Electron capture from hydrogen (n = 3) into N⁶⁺ (n = 15)

An electron in ℝ³ has H = −½Δ − 7/r_A − 1/r_B in atomic units, with A and B fixed R apart. In ξ = (r_A+r_B)/R and η = (r_B−r_A)/R, the level 15rπ of NH⁷⁺ has axial angular momentum m = 1, one node in ξ and 12 nodes in η, and 16tπ has one more in η (the names are those of the united atom). How close do their energies E come for 85 ≤ R ≤ 120?

Bounds are rounded outwards (lower ones down, upper ones up). Percentages and the tables' bounds on the gap come from the printed numbers.

A's n = 15 parabolic state with n₁ = 1, n₂ = 12 has E ≈ −0.1089 − 1/R − 495/(14R²) − 1153/R³, and B's n = 3 state with n₂ = 0 has E ≈ −1/18 − 7/R + 63/(2R²) + 63/R³. To order 1/R these uncertified curves meet at 6/(4/75) = 113, and with all their terms at 97.2. Their combinations have 12 + 0 = 12 or 13 nodes in η.

With E = −2p²/R², 2r_Ar_B(H−E) is the sum of X = −∂(ξ²−1)∂ + 1/(ξ²−1) + p²(ξ²−1) − 8Rξ on ξ > 1 and Y = −∂(1−η²)∂ + 1/(1−η²) + p²(1−η²) − 6Rη on |η| < 1. Both levels use X's second eigenvalue α, with Y's 13th or 14th β. Those never coincide, so 15rπ and 16tπ can't cross. As α + β grows with p and vanishes at a level, the level is above a trial energy exactly when α + β > 0 there. On Laguerre and Legendre series, X and Y are diagonal plus a sum of squares. Dropping the squares beyond a cut gives exact floors under α and β, and zeroing the coefficients beyond it gives ceilings.
At R = 96.545 and p = 24.136, 15rπ has α ≤ −643.921 and β ≤ 643.902, so α + β ≤ −0.019, and 16tπ has α ≥ −643.922 and β ≥ 643.927, so α + β ≥ 0.005. In Y, 582.5(1−η²) − 579.3η crests at η = −0.50 with the value 726.5, 82.6 above 15rπ's β ≈ 643.9, so the electron has to tunnel from B to A.

At 96.545, cuts at N Laguerre and L Legendre terms give:
N | L | 15rπ | 16tπ | apart by at least | time
4 | 30 | [−0.183, −0.124] | [−0.158, −0.117] | overlap | 20 ms
4 | 33 | [−0.144, −0.124] | [−0.129, −0.122] | overlap | 20 ms
5 | 36 | [−0.1262, −0.1249] | [−0.1251, −0.1246] | overlap | 20 ms
5 | 39 | [−0.125073, −0.124997] | [−0.125064, −0.124985] | overlap | 30 ms
6 | 42 | [−0.1250051, −0.1250037] | [−0.1249965, −0.1249951] | 0.0000072 | 30 ms
7 | 46 | [−0.12500390, −0.12500387] | [−0.12499527, −0.12499524] | 0.0000086 | 30 ms

From 85 to 120 the two trade places. The last column has each one's probability (uncertified) of being on B's side of the crest in Y's potential.
R | 15rπ | 16tπ | gap ≤ | on B
85 | [−0.1341, −0.1340] | [−0.1288, −0.1287] | 0.0054 | >0.99, <0.01
96.5 | [−0.125032, −0.125031] | [−0.125011, −0.125010] | 2.2×10⁻⁵ | 0.95, 0.05
96.53 | [−0.125013, −0.125012] | [−0.125002, −0.125001] | 1.2×10⁻⁵ | 0.79, 0.21
96.545 | [−0.125003881, −0.125003880] | [−0.124995247, −0.124995246] | 8.64×10⁻⁶ | 0.48, 0.52
96.56 | [−0.124998, −0.124997] | [−0.124987, −0.124986] | 1.2×10⁻⁵ | 0.19, 0.81
96.58 | [−0.124992, −0.124991] | [−0.124974, −0.124973] | 1.9×10⁻⁵ | 0.06, 0.94
120 | [−0.1206, −0.1205] | [−0.1119, −0.1118] | 0.0088 | <0.01, >0.99

A table says nothing between its rows, but the product RE falls as R grows, by the virial theorem. So on a stretch [x, y] the gap is at least (y × 16tπ's floor at y − x × 15rπ's ceiling at x)/y. For instance,
on [112, 120], (112×0.1217 − 120×0.1119)/120 ≥ 0.00168;
on [106.8, 112], (106.8×0.1227 − 112×0.1158)/112 ≥ 0.00120;
on [103.4, 106.8], (103.4×0.1233 − 106.8×0.1186)/106.8 ≥ 0.000774;
on [96.5485, 96.5523], (96.5485×0.1250023 − 96.5523×0.1249915)/96.5523 ≥ 5.88×10⁻⁶;
on [96.545, 96.5485], (96.545×0.1250038 − 96.5485×0.1249935)/96.5485 ≥ 5.76×10⁻⁶;
on [96.5415, 96.545], (96.5415×0.1250055 − 96.545×0.1249953)/96.545 ≥ 5.66×10⁻⁶;
on [96.5378, 96.5415], (96.5378×0.1250075 − 96.5415×0.1249969)/96.5415 ≥ 5.80×10⁻⁶;
on [89, 91.7], (89×0.1306 − 91.7×0.1264)/91.7 ≥ 0.000354;
on [85, 89], (85×0.134 − 89×0.1273)/89 ≥ 0.000677.
43 stretches prove a gap of at least 5.00×10⁻⁶, 68 stretches (2.6 s) prove 8.00×10⁻⁶, and 119 stretches (4.4 s) prove 8.50×10⁻⁶. So the least gap is in [8.50×10⁻⁶, 8.64×10⁻⁶], which fixes it to 1.6%; its top end is 0.016% of hydrogen's n = 3 binding energy.

The slopes of the two series differ by 6/R² − 134/R³ − 3647/R⁴ = 0.000453 at R = 96.5. With that, Landau–Zener theory (no bound) gives even odds of capture in one passage at the radial speed π(8.64×10⁻⁶)²/(2 ln 2 × 0.000453) = 3.7×10⁻⁷.